Counting the bound states of a sech-type well in two-dimensional hyperbolic space

(a) A particle in two-dimensional hyperbolic space of curvature −1 has H = −∇² + V with V = −8 sech²r + 4 sech⁴r (ħ²/2m = 1), where r is the distance from a fixed point. How many levels E₀ < E₁ < … lie below the continuum among radial states? Also enclose the highest of them.
(b) As in (a), with V = −8 sech²r + 10 sech⁴r.
(c) As in (a), with V = −8 sech²r + 16 sech⁴r.

Bounds are rounded outwards (lower ones down, upper ones up). Gaps and percentages come from the rounded numbers as printed.

(a) All levels below are those among radial states. Here ∇²ψ = ψ″ + ψ′ coth r, with weight sinh r. Put y = sech²r ∈ (0, 1], so that y′ = −2y tanh r, tanh²r = 1 − y and V = 4y² − 8y. The continuum starts at 1/4, which is also the min–max value of any level that doesn't exist.

The Pöschl–Teller potential V₀ = −35y/4 has levels eₙ = 1/4 − (2 − 2n)² for n < 1, and a continuum from 1/4. Since
  V − V₀ = 3y/4 + 4y² ≥ 0
min–max gives E₁ ≥ 1/4. So there is at most one level among radial states.

The state ψ = (sech r)^a has ⟨yⁿ⁺¹⟩/⟨yⁿ⟩ = (2a + 2n − 1)/(2a + 2n + 1), and kinetic energy 2a²/(2a + 1). So ⟨H⟩ = 2a²/(2a + 1) − 8(2a − 1)/(2a + 1) + 4(2a − 1)/(2a + 3), which has a minimum near a = 1.63, and a = 5/3 gives E₀ ≤ 50/39 − 56/13 + 28/19 = −1150/741 < −1.5519. That is below 1/4, so the count among radial states is exactly one.

For real W(r), integrating ‖ψ′ + Wψ‖² by parts gives H = A†A + U, with A = d/dr + W and U = V + div W − W², where div W = W′ + W coth r. As A†A ≥ 0, E₀ ≥ inf U, and a number lies under U if the difference can be written with no negative term. With W = (a + by) tanh r, U = a − a² + (a² − 2ab + a − b − 8)y + (2ab − b² + 3b + 4)y² + b²y³, and inf U is largest near a = 1.85 and b = −0.615. For W = (37/20 − 61y/100) tanh r,
  div W = 37/20 + 123y/50 − 183y²/100 and W² = 1369/400 − 11359y/2000 + 26291y²/10000 − 3721y³/10000
  U = −629/400 + 279y/2000 − 4591y²/10000 + 3721y³/10000
  U + 63/40 = (y − 5/8)²(241/40000 + 3721y/10000) + 3/20480 + 43y/25600 ≥ 0
so E₀ ≥ −63/40 = −1.575.

So −1.5750 ≤ E₀ ≤ −1.5519, a gap of 1.3% of its binding energy (1.81). Numerically (uncertified) E₀ ≈ −1.56274. On the same scale the lower bound misses it by 0.68%, and the upper by 0.60%.

(b) Put y = sech²r ∈ (0, 1], so that y′ = −2y tanh r, tanh²r = 1 − y and V = 10y² − 8y.

The Pöschl–Teller potential V₀ = −35y/4 has levels eₙ = 1/4 − (2 − 2n)² for n < 1, and a continuum from 1/4. Since
  V − V₀ = 3y/4 + 10y² ≥ 0
min–max gives E₁ ≥ 1/4. So there is at most one level among radial states.

Take ψ = (1 − 3y/5)φ with φ = (sech r)^(11/10), so that ψ′/φ = (93y/50 − 11/10) tanh r. Averaging over the normalized φ², ⟨yⁿ⁺¹⟩/⟨yⁿ⟩ = (5n + 3)/(5n + 8), so ⟨y⟩ = 3/8, ⟨y²⟩ = 3/13, ⟨y³⟩ = 1/6 and ⟨y⁴⟩ = 3/23. Then
  norm = ⟨1 − 6y/5 + 9y²/25⟩ = 1 − 9/20 + 27/325 = 823/1300
  kinetic = ⟨121/100 − 2651y/500 + 18879y²/2500 − 8649y³/2500⟩ = 121/100 − 7953/4000 + 56637/32500 − 2883/5000 = 20167/52000
  potential = ⟨−8y + 98y²/5 − 372y³/25 + 18y⁴/5⟩ = −3 + 294/65 − 62/25 + 54/115 = −3643/7475
and E₀ ≤ (20167/52000 − 3643/7475)/(823/1300) < −0.1572. That is below 1/4, so the count among radial states is exactly one.

With W = (a + by) tanh r, U = a − a² + (a² − 2ab + a − b − 8)y + (2ab − b² + 3b + 10)y² + b²y³, and inf U is largest near a = 1.18 and b = −1.81. For W = (19/16 − 15y/8) tanh r,
  div W = 19/16 + 49y/16 − 45y²/8 and W² = 361/256 − 1501y/256 + 255y²/32 − 225y³/64
  U = −57/256 + 237y/256 − 115y²/32 + 225y³/64
  U + 57/256 = 237y/256 − 115y²/32 + 225y³/64 = (225/64)y(y − 23/45)² + 17y/2304 ≥ 0
so E₀ ≥ −57/256 > −0.2227.

So −0.2227 ≤ E₀ ≤ −0.1572, a gap of 16% of its binding energy (0.409). Numerically (uncertified) E₀ ≈ −0.15920. On the same scale the lower bound misses it by 16%, and the upper by 0.49%.

(c) Put y = sech²r ∈ (0, 1], so that y′ = −2y tanh r, tanh²r = 1 − y and V = 16y² − 8y.

The Pöschl–Teller potential V₀ = −35y/4 has levels eₙ = 1/4 − (2 − 2n)² for n < 1, and a continuum from 1/4. Since
  V − V₀ = 3y/4 + 16y² ≥ 0
min–max gives E₁ ≥ 1/4. So there is at most one level among radial states.

Take ψ = (1 − 4y/5)φ with φ = (sech r)^(7/10), so that ψ′/φ = (54y/25 − 7/10) tanh r. Averaging over the normalized φ², ⟨yⁿ⁺¹⟩/⟨yⁿ⟩ = (5n + 1)/(5n + 6), so ⟨y⟩ = 1/6, ⟨y²⟩ = 1/11, ⟨y³⟩ = 1/16 and ⟨y⁴⟩ = 1/21. Then
  norm = ⟨1 − 8y/5 + 16y²/25⟩ = 1 − 4/15 + 16/275 = 653/825
  kinetic = ⟨49/100 − 1757y/500 + 4806y²/625 − 2916y³/625⟩ = 49/100 − 1757/3000 + 4806/6875 − 729/2500 = 10289/33000
  potential = ⟨−8y + 144y²/5 − 768y³/25 + 256y⁴/25⟩ = −4/3 + 144/55 − 48/25 + 256/525 = −284/1925
and E₀ ≤ (10289/33000 − 284/1925)/(653/825) < 0.2076. That is below 1/4, so the count among radial states is exactly one.

With W = (a + by) tanh r, U = a − a² + (a² − 2ab + a − b − 8)y + (2ab − b² + 3b + 16)y² + b²y³, and inf U is largest near a = 0.798 and b = −2.81. For W = (4/5 − 14y/5) tanh r,
  div W = 4/5 + 18y/5 − 42y²/5 and W² = 16/25 − 128y/25 + 308y²/25 − 196y³/25
  U = 4/25 + 18y/25 − 118y²/25 + 196y³/25
  U − 4/25 = 18y/25 − 118y²/25 + 196y³/25 = (196/25)y(y − 59/196)² + 47y/4900 ≥ 0
so E₀ ≥ 4/25 = 0.16.

So 0.1600 ≤ E₀ ≤ 0.2076, a gap of 95% of its binding energy (0.0503). Numerically (uncertified) E₀ ≈ 0.19970. On the same scale the lower bound misses it by 79%, and the upper by 16%.